A dilute two-dimensional Bose gas with a hard core and four repulsive steps

Spinless bosons fill the plane, with ħ = mass = 1 and a pair potential v(r) that is infinite for r < 0.2, 100 up to r = 0.3, 36 up to r = 0.5, 2.25 up to r = 0.7, 1 up to r = 1 and 0 beyond. We bound the ground-state energy per particle, e, in the thermodynamic limit, at the densities n = 0.001, n = 10⁻⁷, n = 10⁻¹⁸ and n = 2×10⁻⁶⁰.

Bounds on e are rounded outwards (lower ones down, upper ones up), and the gaps between them come from the printed numbers. Each k² is rounded down.

Solve ∇²f = vf outwards, with I₀(κr) and K₀(κr), κ = √v: κ = 10 gives f′/f = 11.37 at r = 0.3, κ = 6 gives f′/f = 5.326 at r = 0.5, κ = 1.5 gives f′/f = 2.251 at r = 0.7 and κ = 1 gives f′/f = 1.1888 at r = 1. Matching ln(r/a) gives the scattering length a = exp(−1/1.1888) = 0.4312. Energies marked * are in units of the dilute limit, 2πn/|ln na²|.

Dyson's lemma. If −∇²f + vf = k²f has f > 0 and f′ ≥ 0 up to R, then integrating along rays in the other particles' Voronoi cells gives H ≥ k²X/2, where X counts the particles with a neighbour within R. The others form a packing, so their share is at most 2/(√3 nR²) (Thue), and e ≥ k²(1 − share)/2.

From above, take such an f with f′(b) just above 0, scaled to 1 from b on. Its product over pairs has e = (n/2)∫g(v − ½∇²ln f) (Jackson–Feenberg). The bracket is nonnegative, and as f ≤ 1 the pair distribution obeys g ≤ f²/(1 − h)², with h = n∫(1 − f²). So e ≤ e₂/(1 − h)², where e₂ = (n/2)∫(f′² + vf²).

Quantity | n = 0.001 | n = 10⁻⁷ | n = 10⁻¹⁸ | n = 2×10⁻⁶⁰
na² | 0.000186 | 1.86×10⁻⁸ | 1.86×10⁻¹⁹ | 3.72×10⁻⁶¹
R | 46 | 4700 | 1.5×10⁹ | 1.1×10³⁰
k² | 0.000238 | 1.05×10⁻⁸ | 4.18×10⁻²⁰ | 2.38×10⁻⁶²
packed share | 0.5457 | 0.523 | 0.513 | 0.47715
e* ≥ | 0.0739 | 0.0709 | 0.0698 | 0.0688
b | 15 | 1500 | 4×10⁸ | 3×10²⁹
h | 0.10389 | 0.04472 | 0.01233 | 0.00414
e₂* | 1.28448 | 1.12294 | 1.05677 | 1.0161
e* ≤ | 1.5996 | 1.2306 | 1.0834 | 1.0246

Cells (Lieb–Yngvason). In Neumann cells of side ℓ, keep a share η of the kinetic energy, with gap Δ = ηπ²/(2ℓ²), and turn the rest into UX, with U = (1 − η)k²/2. In the constant state |0⟩ of p particles, let q be the chance that a pair is within R, and q₀ ≤ 1 its value without walls. Then ⟨X⟩ ≥ x = p(q/q₀)(1 − (1 − q₀)^(p−1)), and counting pairs gives ⟨X²⟩/⟨X⟩ ≤ w = min(p, p(p − 1)q[2 + (p − 2)(4q₀ + (p − 3)q)]/x). Since X ≥ X|0⟩⟨0|X/⟨X⟩, the cell's energy Eₚ is at least the smaller root of E² − (Δ + Uw)E + ΔUx, and E₁ = 0. If Eₚ ≥ μp − c up to a p at which Eₚ ≥ μp, superadditivity extends that to all p, and e ≥ μ − c/(nℓ²). The tables show a few p, and their x, w and Eₚ* use unrounded inputs.

n = 0.001: ℓ = 44, R = 16, k² = 0.00267 and η = 0.61 give Δ* = 2.13, U* = 0.712 and q = 0.2959. Take μ* = 0.2078.
p | 2 | 3 | 4
x | 0.5919 | 1.407 | 2.280
w | 2.000 | 3.000 | 4.000
Eₚ* | 0.2734 | 0.5779 | 0.8335
Eₚ* − μ*p | −0.1422 | −0.0455 | 0.0023
The worst of all p ≤ 4 is p = 1, so e* ≥ 0.2078 − 0.2078/1.936, which certifies 0.100.

n = 10⁻⁷: ℓ = 4700, R = 1400, k² = 1.38×10⁻⁷ and η = 0.56 give Δ* = 3.54, U* = 0.860 and q = 0.2122. Take μ* = 0.2618.
p | 2 | 4 | 6
x | 0.4244 | 1.903 | 3.676
w | 2.000 | 4.000 | 6.000
Eₚ* | 0.2584 | 0.9632 | 1.571
Eₚ* − μ*p | −0.2652 | −0.084 | 0.0002
The worst of all p ≤ 6 is p = 2, so e* ≥ 0.2618 − 0.2652/2.209, which certifies 0.141.

n = 10⁻¹⁸: ℓ = 1.4×10⁹, R = 4.6×10⁸, k² = 4.71×10⁻¹⁹ and η = 0.34 give Δ* = 5.88, U* = 1.07 and q = 0.2504. Take μ* = 0.4125.
p | 2 | 4 | 6
x | 0.5008 | 2.101 | 3.871
w | 2.000 | 4.000 | 6.000
Eₚ* | 0.4133 | 1.529 | 2.476
Eₚ* − μ*p | −0.4117 | −0.121 | 0.001
The worst of all p ≤ 6 is p = 1, so e* ≥ 0.4125 − 0.4125/1.96, which certifies 0.202.

n = 2×10⁻⁶⁰: ℓ = 1.2×10³⁰, R = 2.9×10²⁹, k² = 3.5×10⁻⁶¹ and η = 0.29 give Δ* = 11.0, U* = 1.38 and q = 0.1475. Take μ* = 0.5226.
p | 2 | 3 | 6 | 9
x | 0.2951 | 0.8041 | 3.074 | 5.807
w | 2.000 | 3.000 | 6.000 | 9.000
Eₚ* | 0.3328 | 0.8525 | 2.833 | 4.707
Eₚ* − μ*p | −0.7124 | −0.7153 | −0.3026 | 0.0036
The worst of all p ≤ 9 is p = 3, so e* ≥ 0.5226 − 0.7153/2.88, which certifies 0.274.

Result | n = 0.001 | n = 10⁻⁷ | n = 10⁻¹⁸ | n = 2×10⁻⁶⁰
e* ≥, cells reoptimized for Temple's Ux(Δ − Uw)/(Δ − Ux) | 0.0793 | 0.107 | 0.173 | 0.249
best gap/upper bound | 94% | 89% | 81% | 73%